Testing the harmonic approximation for a Morse-like well

A particle on the line has H = −d²/dx² + V with V = (1/4)e^(−3x) − 2e^(−2x) (ħ²/2m = 1). E₀ is its lowest energy. Let C be the estimate of E₀ from the harmonic approximation at the minimum of V. Prove or refute the claim E₀ ≥ C.

Bounds are rounded outwards (lower ones down, upper ones up), and in the proof C is rounded towards E₀. Gaps and percentages come from the rounded numbers as printed.

Put y = e^(−x) > 0, so that y′ = −y and V = y³/4 − 2y².

V has its least value −512/27 at y = 16/3, where its second derivative in x is 1024/9. So C = −512/27 + √(512/9) = 16√2/3 − 512/27 > −11.43.

Take ψ = φ = y⁷ e^(−3y/2), so that ψ′/φ = 3y/2 − 7. Averaging over the normalized φ², ⟨yⁿ⁺¹⟩/⟨yⁿ⟩ = (n + 14)/3, so ⟨y⟩ = 14/3, ⟨y²⟩ = 70/3 and ⟨y³⟩ = 1120/9. Then
  kinetic = ⟨9y²/4 − 21y + 49⟩ = 105/2 − 98 + 49 = 7/2
  potential = ⟨y³/4 − 2y²⟩ = 280/9 − 140/3 = −140/9
and E₀ ≤ 7/2 − 140/9 = −217/18 < −12.05. That is less than C, so the claim is false.

A valid lower bound. For real W(x), integrating ‖ψ′ + Wψ‖² by parts gives H = A†A + U, with A = d/dx + W and U = V + W′ − W². As A†A ≥ 0, E₀ ≥ inf U, and a number lies under U if the difference can be written with no negative term. With W = by + a, U = y³/4 − (b² + 2)y² − (2ab + b)y − a², and inf U is largest near a = 3.85 and b = −0.817. For W = 15/4 − 3y/4,
  W′ = 3y/4 and W² = 9y²/16 − 45y/8 + 225/16
  U = y³/4 − 41y²/16 + 51y/8 − 225/16
  U + 121/8 = y³/4 − 41y²/16 + 51y/8 + 17/16 = (y − 26/5)²(y/4 + 3/80) + y/200 + 97/2000 ≥ 0
so E₀ ≥ −121/8 > −15.13.

So −15.13 ≤ E₀ ≤ −12.05, a gap of 45% of the zero-point energy (6.81). Numerically (uncertified) E₀ ≈ −12.148. On the same scale the lower bound misses it by 44%, and the upper by 1.4%. C ≈ −11.420 lies above the numerical E₀ by 11% of that scale.